A random-field ferromagnet on the diamond lattice, repeating every 16 sites

The infinite diamond lattice has sites (0,0,0), (1,1,1), repeated with periods (2,2,0), (2,0,2) and (0,2,2), with metric R² = x² + y² + z². Spins σ = ±1 have H = −Σ J σσ′ − Σ η σ, with bonds on the pairs at R² = 3. The couplings have periods (4,4,0), (4,0,4) and (0,4,4). A cell's sites are a (0,0,0), b (2,2,0), c (1,1,1), d (3,3,1), e (2,0,2), f (0,2,2), g (4,2,2), h (2,4,2), i (3,1,3), j (1,3,3), k (5,3,3), l (3,5,3), m (2,2,4), n (4,4,4), o (3,3,5), p (5,5,5). Two letters name a bond, which may cross into the next cell. Unless listed, J = 1 and η = 0.

Sample 1: η = −1 on a, i, l; η = 1 on m, n; η = −2 on h; η = 2 on c, e, o; η = −3 on b, g; η = 3 on j; η = −4 on f; η = 4 on d.
Sample 2: η = −1 on p; η = 1 on g, o; η = −2 on j; η = 2 on c, h, n; η = −3 on a, b, d, l; η = 3 on f, m; η = −4 on k.
Sample 3: η = −1 on d, l; η = 1 on j, m; η = 2 on c; η = 3 on p; η = −4 on g; η = 4 on h.
Sample 4: η = 1 on h; η = −2 on b, g, o; η = 2 on d, j; η = −3 on f; η = 4 on a, l.

Bound each sample's ground-state energy per cell, E₀, over all configurations of the infinite lattice.

Per cell, E = −S + 2W, where S is the sum of the strengths |J| and |η|, and W is that sum over the broken (positive) terms. A path of bonds between opposite fields, written [a…b], must break a bond or an end's field. If such paths are weighted so that those through each term add to at most its strength, their total weight is at most W. Those tried here repeat no letter and have at most 6 terms.

Sample 1 has S = 62. Its shortest candidates have 3 terms ([ac], [ad], [aj], [bc], [bd], [cf], [dg], [dh], [ei], [fj], [fo], [hj], [im], [ln]), and the best weights give W ≥ 11. Breaking bc, bd, cf, dg, dh, fj, fo, hj, ln, a, i in every cell (a single letter is a field) would pay for these, but gives [bkn] no break. Allowing up to 4, 5 terms (54, 168 candidates) gives 29/2, 15.
The certificate puts weight 1 on [ad], [bd], [bc], [cf], [dg], [ei], [fj], [fo], [hj], [bke], [gpn], [hpm], [lno], [dhlf], [gimj]. So E₀ ≥ −62 + 2·15 = −32.
Setting σ = +1 on the whole cell breaks a, b, f, g, h, i, l, so W = 15 and E₀ = −32. The shortest paths proved 73% of W. A ground state can break terms with spare strength only at zero density, and here these are ac, ai, aj, bl, ce, eo, gk, kn, mo.

Sample 2 has S = 65. Its shortest candidates have 3 terms ([ac], [bc], [dg], [dh], [fj], [fl], [gk], [gp], [hj], [hl], [hp], [jm], [kn], [ln], [mp], [np]), and the best weights give W ≥ 11. Breaking ac, bc, fl, kn, ln, g, h, j, p in every cell would pay for these, but gives [ajf] no break. Allowing up to 4, 5 terms (48, 174 candidates) gives 13, 14.
The certificate puts weight 1 on [ac], [dh], [dg], [fj], [fl], [hl], [jm], [kn], [mp], [aim], [bcf], [cek], [lno], [kgpn]. So E₀ ≥ −65 + 2·14 = −37.
Setting σ = −1 on the whole cell breaks c, f, g, h, m, n, o, so W = 14 and E₀ = −37. The shortest paths proved 79% of W. Strength is spare on ad, aj, bd, bk, bl, ei, eo, fo, gi, hj, hp, mo, a, b, d, k.

Sample 3 has S = 49. Its shortest candidates have 3 terms ([dh], [gp], [hl]), and the best weights give W ≥ 3. Breaking dh, gp, hl in every cell would pay for these, but gives [cfl] no break. Allowing up to 4, 5 terms (19, 52 candidates) gives 5, 6.
The certificate puts weight 1 on [gp], [hl], [daj], [gdh], [gim], [gknp]. So E₀ ≥ −49 + 2·6 = −37.
Setting σ = +1 on the whole cell breaks d, g, l, so W = 6 and E₀ = −37. The shortest paths proved 50% of W. Strength is spare on ac, ai, bc, bd, bk, bl, ce, cf, ei, ek, eo, fj, fl, fo, hj, hp, jm, ln, mo, mp, no, c, h, p.

Sample 4 has S = 54. Its shortest candidates have 3 terms ([bd], [bl], [dg], [fj], [fl]), and the best weights give W ≥ 5. Breaking bd, bl, dg, fj, fl in every cell would pay for these, but gives [acf] no break. Allowing up to 4 terms (21 candidates) gives 9.
The certificate puts weight 1 on [bl], [bd], [dg], [fj], [fl], [acf], [aig], [jmo], [lno]. So E₀ ≥ −54 + 2·9 = −36.
Setting σ = +1 on the whole cell breaks b, f, g, o, so W = 9 and E₀ = −36. The shortest paths proved 56% of W. Strength is spare on ad, aj, bc, bk, ce, dh, ei, ek, eo, fo, gk, gp, hj, hl, hp, im, kn, mp, np, a, h, l.

All this took 0.1 s, with the cell's paths already listed.